Seven quantum particles joined as a network of 10 bonds: bounds from springs

Seven distinguishable particles of mass 1 move in the three-dimensional continuum at zero total momentum. They are bonded along 12, 13, 16, 17, 23, 25, 34, 36, 37, 45, and H = Σpᵢ²/2mᵢ + Σ_bonds v(r), with ħ = 1. Bound the ground-state energy E for v = ln r and v = r⁶.

Bounds are rounded outwards (lower ones down, upper ones up), and the constants in their formulas in the safe direction. Percentages come from the printed numbers.

If the kinetic energy is at least Σap², with each p conjugate to its bond, then E is at least the sum of the lowest levels e(a) of ap² + v. The naive split divides each particle's 1/2m equally among its bonds. Any springs kr²/2 on the bonds give a split that wastes nothing: if their ground state has ⟨r²⟩ = (3/2)D on a bond, then a = kD²/2 and p = Σₗ⟨rₗ·r⟩pₗ/⟨r²⟩ (optimized Hall–Post). In the tables D, a and e are rounded down in turn, and sums count each bond of a row. For k = 1 the normal modes' z = ω² solve (z − 2)(z⁵ − 18z⁴ + 121z³ − 374z² + 521z − 252) = 0, and are 1.01, 2, 2.35, 3.34, 5.15, 6.15, so Σω = ΣD ≈ 10.53.
bonds | naive a | D | a
12 | 1/8 + 1/6 = 7/24 | 1.01106 | 0.51112
13 | 1/8 + 1/10 = 9/40 | 0.86983 | 0.37830
16, 17 | 1/8 + 1/4 = 3/8 | 1.06559 | 0.56774
23 | 1/6 + 1/10 = 4/15 | 0.96438 | 0.46501
25 | 1/6 + 1/4 = 5/12 | 1.15672 | 0.66900
34 | 1/10 + 1/4 = 7/20 | 1.11378 | 0.62025
36, 37 | 1/10 + 1/4 = 7/20 | 1.04600 | 0.54705
45 | 1/4 + 1/4 = 1/2 | 1.19130 | 0.70959

For v = ln r, scaling gives e(a) ≥ 1.04433 + (ln a)/2. The best springs obey k ∝ 1/D, solved by iteration (0.05 s) and rounded.
bond | naive e | e at k = 1 | tuned k | D | a | e
12 | 0.4282 | 0.7087 | 0.84 | 1.10292 | 0.51090 | 0.7085
13 | 0.2985 | 0.5582 | 1 | 0.92809 | 0.43067 | 0.6231
16 (×2) | 0.5539 | 0.7612 | 0.78 | 1.18771 | 0.55015 | 0.7455
23 | 0.3834 | 0.6614 | 0.88 | 1.05443 | 0.48920 | 0.6868
25 | 0.6065 | 0.8433 | 0.66 | 1.40144 | 0.64813 | 0.8274
34 | 0.5194 | 0.8055 | 0.7 | 1.32365 | 0.61321 | 0.7998
36 (×2) | 0.5194 | 0.7427 | 0.8 | 1.16288 | 0.54091 | 0.7370
45 | 0.6977 | 0.8727 | 0.63 | 1.47627 | 0.68650 | 0.8562
Summing over bonds gives E ≥ 5.0803 (naive), 7.4576 (k = 1) and 7.4668 (tuned k). Parabolas α + 0.516 kr²/2 that touch v lie above it, so envelope theory gives Σα + (3/2)Σω ≤ −0.4519 + 13.9163 × √0.516, and E ≤ 9.5447. A Gaussian with variances sD has ⟨H⟩ ≤ 3.4791/s + 5 ln s + 4.5131, so E ≤ 7.6998 at s = 0.696. Write it as exp(−ρ²/4s). Any function of this hyperradius ρ sees at most −0.77314∇² + 10 ln ρ − 9.6558 in 18 dimensions, the operator that reproduces those terms, so E ≤ 7.6538.
Thus 7.4668 ≤ E ≤ 7.6538. Relative to ⟨T⟩ = 5, the three splits fall short by 51%, 3.9% and 3.7%, and the envelope misses by 38%. Tuning the springs closes 5% of the gap left at k = 1.

For v = r⁶, scaling gives e(a) ≥ 4.33859 a^(3/4). The best springs obey k ∝ D², solved by iteration (0.05 s) and rounded.
bond | naive e | e at k = 1 | tuned k | D | a | e
12 | 1.721 | 2.6226 | 0.85 | 1.10704 | 0.52085 | 2.6600
13 | 1.417 | 2.0927 | 0.66 | 0.97802 | 0.31565 | 1.8270
16 (×2) | 2.079 | 2.8376 | 0.9 | 1.14163 | 0.58649 | 2.9076
23 | 1.609 | 2.4431 | 0.78 | 1.06212 | 0.43995 | 2.3436
25 | 2.250 | 3.2093 | 0.97 | 1.18734 | 0.68374 | 3.2622
34 | 1.974 | 3.0323 | 0.93 | 1.16061 | 0.62636 | 3.0546
36 (×2) | 1.974 | 2.7597 | 0.88 | 1.12511 | 0.55698 | 2.7972
45 | 2.579 | 3.3543 | 1 | 1.20450 | 0.72541 | 3.4102
Summing over bonds gives E ≥ 19.656 (naive), 27.9489 (k = 1) and 27.9672 (tuned k). Parabolas α + 4.42 kr²/2 that touch v lie below it, so envelope theory gives Σα + (3/2)Σω ≥ −10.395 + 14.828 × √4.42, and E ≥ 20.779. A Gaussian with variances sD has ⟨H⟩ ≤ 3.7072/s + 1501.5 s³, so E ≤ 29.184 at s = 0.169. Functions of its hyperradius see at most −0.82383∇² + 0.18959 ρ⁶ in 18 dimensions, so E ≤ 28.831.
Thus 27.9672 ≤ E ≤ 28.831. Relative to the best upper bound, the three splits fall short by 32%, 3.1% and 3.0%, and the envelope misses by 28%. Tuning the springs closes 2% of the gap left at k = 1.